Ground-state bootstrap of two planar rotors with antiferromagnetic coupling

The angles φⱼ have period 2π, and nⱼ = −i ∂/∂φⱼ has no cut-off. H = n₁² + n₂² + V, with
  V = 4 cos φ₁ + 4 cos φ₂ + 3 cos(φ₁ − φ₂) − 2 cos 3φ₁ − 2 cos 3φ₂.
Bound the ground energy E₀ on both sides.

Bounds, including derived ones, are rounded outwards (lower ones down, upper ones up). Gaps and growth factors come from the printed numbers.

The ground state is invariant under (φ₁, φ₂) → (−φ₁, −φ₂) and (φ₁, φ₂) → (φ₂, φ₁). For an angle θ, write i[H, θ] = 2κm with [θ, m] = i, and V′ = i[m, V]. The stationarity of m sin tθ is the recursion 2κt⟨m cos tθ m⟩ = ⟨V′ sin tθ⟩ − ½κt³⟨cos tθ⟩. For instance, at t = 1:
  θ = 3φ₁: κ = 9, m = (1/3)n₁, V′ = (−4 sin φ₁ − 3 sin(φ₁ − φ₂) + 6 sin 3φ₁)/3
    ⟨m cos θ m⟩ = (6 − 4⟨cos 2φ₁⟩ − 27⟨cos 3φ₁⟩ − 3⟨cos(2φ₁ + φ₂)⟩ + 4⟨cos 4φ₁⟩ + 3⟨cos(4φ₁ − φ₂)⟩ − 6⟨cos 6φ₁⟩)/108
  θ = φ₁: κ = 1, m = n₁, V′ = −4 sin φ₁ − 3 sin(φ₁ − φ₂) + 6 sin 3φ₁
    ⟨m cos θ m⟩ = −1 − 0.25⟨cos φ₁⟩ − 0.75⟨cos φ₂⟩ + 2.5⟨cos 2φ₁⟩ + 0.75⟨cos(2φ₁ − φ₂)⟩ − 1.5⟨cos 4φ₁⟩
  θ = φ₁ − φ₂: κ = 2, m = 0.5n₁ − 0.5n₂, V′ = −2 sin φ₁ + 2 sin φ₂ − 3 sin(φ₁ − φ₂) + 3 sin 3φ₁ − 3 sin 3φ₂
    ⟨m cos θ m⟩ = −0.375 − 0.25⟨cos φ₁⟩ − 0.25⟨cos φ₂⟩ − 0.25⟨cos(φ₁ − φ₂)⟩ + 0.375⟨cos(2φ₁ + φ₂)⟩ + 0.25⟨cos(2φ₁ − φ₂)⟩ + 0.375⟨cos(φ₁ + 2φ₂)⟩ + 0.25⟨cos(φ₁ − 2φ₂)⟩ + 0.375⟨cos(2φ₁ − 2φ₂)⟩ − 0.375⟨cos(4φ₁ − φ₂)⟩ − 0.375⟨cos(φ₁ − 4φ₂)⟩

For a real periodic F, H is the local energy ε = (H exp F)/exp F plus a positive form in the operators ∂ⱼ − ∂ⱼF. Take
  F = −0.67 cos φ₁ − 0.67 cos φ₂ − 0.41 cos(φ₁ − φ₂) + 0.18 cos 3φ₁ + 0.18 cos 3φ₂
  ∂₁F = 0.67 sin φ₁ + 0.41 sin(φ₁ − φ₂) − 0.54 sin 3φ₁
  ∂₂F = 0.67 sin φ₂ − 0.41 sin(φ₁ − φ₂) − 0.54 sin 3φ₂
  ε = −0.9086 + 3.0553 cos φ₁ + 3.0553 cos φ₂ + 0.58625 cos 2φ₁ + 2.18 cos(φ₁ − φ₂) + 0.58625 cos 2φ₂ − 0.38 cos 3φ₁ + 0.2214 cos(2φ₁ + φ₂) + 0.2747 cos(2φ₁ − φ₂) + 0.2214 cos(φ₁ + 2φ₂) + 0.2747 cos(φ₁ − 2φ₂) − 0.38 cos 3φ₂ − 0.3618 cos 4φ₁ + 0.1681 cos(2φ₁ − 2φ₂) − 0.3618 cos 4φ₂ − 0.2214 cos(4φ₁ − φ₂) − 0.2214 cos(φ₁ − 4φ₂) + 0.1458 cos 6φ₁ + 0.1458 cos 6φ₂
A sum of squares proves ε ≥ −5.6, so E₀ ≥ −5.6.

At level L, an operator O combines products of up to L of V's exponentials, and of up to L − 1 with one nⱼ. Every state has ⟨O†O⟩ ≥ 0, and the ground state is stationary and has ⟨O†[H, O]⟩ ≥ 0 too. The least and greatest ⟨H⟩ that they allow bound E₀, by exactly checked semidefinite duals. The gap is from the lower bound to the best trial energy, relative to the energy gained from V, −E₀ ≈ 4.38.

L | operators | lower, from ⟨O†O⟩ alone | lower | upper | gap | seconds
1 | 13 | −5.65 | −5.06 | none | 0.15 | 0.1
2 | 73 | −4.3925 | −4.3857 | −1.81 | 5.9×10⁻⁴ | 1

Trial states give E₀ ≤ −4.22 (a product state) and E₀ ≤ −4.3831 (all |nⱼ| ≤ 15). With constraints left out at level 2:

restriction | lower | distance from the best trial energy grows by
only multiples of one term's angle | −4.426 | ×17
⟨O†[H, O]⟩ ≥ 0 only at level 1, stationarity kept | −4.3907 | ×2.9
no product of two exponentials | −4.55 | ×64
no new operator uses 3φ₁ or 3φ₂ | −4.443 | ×23
no new operator uses φ₁ or φ₂ | −4.53 | ×57

The constraints bound other means too. The last two columns are uncertified.

mean of | certified at level 2, with ⟨H⟩ ≤ the trial energy | an optimum of ⟨O†O⟩ ≥ 0 at level 1 | product state
cos(φ₁ − φ₂) | [−0.146, −0.106] | −0.22 | −0.18
cos φ₁ | [−0.557, −0.543] | −0.55 | −0.53
cos 3φ₁ | [0.287, 0.305] | 0.44 | 0.33
n₁² | [0.766, 0.814] | 0.58 | 0.94
n₁n₂ | [0.049, 0.074] | −0.073 | 0 within 10⁻⁴

O = −sin φ₁ + sin φ₂ + 0.4 sin(φ₁ − φ₂) − 0.1 sin 3φ₁ + 0.1 sin 3φ₂ has zero mean, ⟨O[H, O]⟩ ≤ 1.149 and ⟨O²⟩ ≥ 2.865, so E₁ − E₀ ≤ 0.402 (diagonalization gives 0.313). The harmonic approximation min V + ½Σω, with min V ≈ −9.533 and ω ≈ 6.33, 6.72, gives −3.008, which is provably too high.